Do 5dπ and 5gγ cross in FHe¹⁰⁺?

An electron in ℝ³ has H = −½Δ − 9/r_A − 2/r_B in atomic units, with A and B fixed R apart. In ξ = (r_A+r_B)/R and η = (r_B−r_A)/R, the level 5dπ has axial angular momentum m = 1, 2 nodes in ξ and one node in η, and 5gγ has m = 4, no node in ξ and no node in η (the names are those of the united atom). Are their energies E(R) ever equal?

Bounds are rounded outwards (lower ones down, upper ones up). The column "apart by at least" and the percentage come from the printed bounds.

5dπ starts from charge 11's 5d as −121/50 − 0.1659R². 4pπ and 5dπ never cross, so at large R they end at −81/32 (n = 4 on A) and −81/50 (n = 5 on A), 5dπ with parabolic numbers n₁ = 2, n₂ = 1. There it is about −81/50 − 2/R + 5/(3R²).
5gγ starts from charge 11's 5g as −121/50 + 0.07040R². At large R, 5gγ becomes A's n = 5 parabolic state with n₁ = 0, n₂ = 0, at −81/50. There it is about −81/50 − 2/R.
These series put 5dπ lower at small R and 5gγ lower at large R.

With E = −2p²/R², 2r_Ar_B(H−E) is the sum of X = −∂(ξ²−1)∂ + m²/(ξ²−1) + p²(ξ²−1) − 11Rξ on ξ > 1 and Y = −∂(1−η²)∂ + m²/(1−η²) + p²(1−η²) − 7Rη on |η| < 1. 5dπ pairs X's third eigenvalue α with Y's second β, and 5gγ the lowest with the lowest. As α + β grows with p and vanishes at the level, a level is above a trial energy exactly when its α + β > 0 there. On Laguerre and Legendre series, X and Y are diagonal plus a sum of squares. Dropping the squares beyond a cut gives exact floors under α and β, and zeroing the coefficients beyond it gives ceilings.
At R = 1 and p = 1.087, 5dπ has α ≤ −7.00 and β ≤ 6.95, so α + β ≤ −0.05; 5gγ has α ≥ −20.58 and β ≥ 20.61, so α + β ≥ 0.03. So 5dπ < −2(1.087/1)² < 5gγ.
At R = 1.5 and p = 1.605, 5dπ has α ≥ −7.56 and β ≥ 7.67, so α + β ≥ 0.11; 5gγ has α ≤ −21.4 and β ≤ 21.3, so α + β ≤ −0.1. So 5gγ < −2(1.605/1.5)² < 5dπ.
Hence they cross between 1 and 1.5. At 1.5, cuts at N Laguerre and L Legendre terms give:
N | L | 5gγ | 5dπ | apart by at least | time
4 | 3 | [−2.33, −2.30] | [−2.57, −2.19] | overlap | 10 ms
4 | 5 | [−2.302, −2.301] | [−2.293, −2.269] | 0.008 | 10 ms
5 | 7 | [−2.3016, −2.3015] | [−2.2786, −2.2784] | 0.0229 | 10 ms

Bisecting [1, 1.5], with cuts that enclose each level to 1/30 of their difference before rounding:
R | 5dπ | 5gγ | lower | N, L (each the larger of the two levels')
1.2 | [−2.3339, −2.3337] | [−2.3372, −2.3371] | 5gγ | 5, 7
1.1 | [−2.3526, −2.3524] | [−2.3484, −2.3483] | 5dπ | 6, 6
1.15 | [−2.34317, −2.34315] | [−2.34280, −2.34278] | 5dπ | 6, 7
1.18 | [−2.3376, −2.3375] | [−2.3394, −2.3393] | 5gγ | 6, 7
1.16 | [−2.34130, −2.34128] | [−2.34167, −2.34165] | 5gγ | 6, 7
1.155 | [−2.342227301, −2.342227298] | [−2.342227212, −2.342227208] | 5dπ | 10, 9
1.158 | [−2.34168, −2.34166] | [−2.34190, −2.34188] | 5gγ | 7, 7
A crossing lies in [1.155, 1.158], a range of 0.26%. The product RE falls as R grows, by the virial theorem, so the energy there is between 1.158×(−2.3417)/1.155 ≥ −2.348 and 1.155×(−2.3422)/1.158 ≤ −2.336, using long cuts for 5dπ's floor at 1.158 and its ceiling at 1.155.

There, uncertified, 5dπ has kinetic energy 2.127, ⟨ξ⟩ = 2.92 and ⟨η⟩ = 0.06 in its eigenfunctions of X and Y, and 5gγ has 2.212, 3.96 and 0.15, so the slopes differ by 0.085/1.16 ≈ 0.073.

Since RE falls, on a stretch [x, y] the difference 5dπ − 5gγ is at least (y × 5dπ's floor at y − x × 5gγ's ceiling at x)/y:
on [2.932, 3], (2.932×2.136 − 3×2.077)/3 ≥ 0.0105;
on [2.865, 2.932], (2.865×2.143 − 2.932×2.084)/2.932 ≥ 0.0100;
on [2.8, 2.865], (2.8×2.149 − 2.865×2.091)/2.865 ≥ 0.00924;
on [2.737, 2.8], (2.737×2.156 − 2.8×2.097)/2.8 ≥ 0.0104;
on [2.675, 2.737], (2.675×2.163 − 2.737×2.104)/2.737 ≥ 0.0100;
on [2.615, 2.675], (2.615×2.169 − 2.675×2.111)/2.675 ≥ 0.00934;
on [2.557, 2.615], (2.557×2.176 − 2.615×2.118)/2.615 ≥ 0.00973;
on [1.5, 1.51], (1.5×2.301 − 1.51×2.277)/1.51 ≥ 0.00876.
With 34 more such stretches, not shown, that excludes a crossing from 1.5 to 3.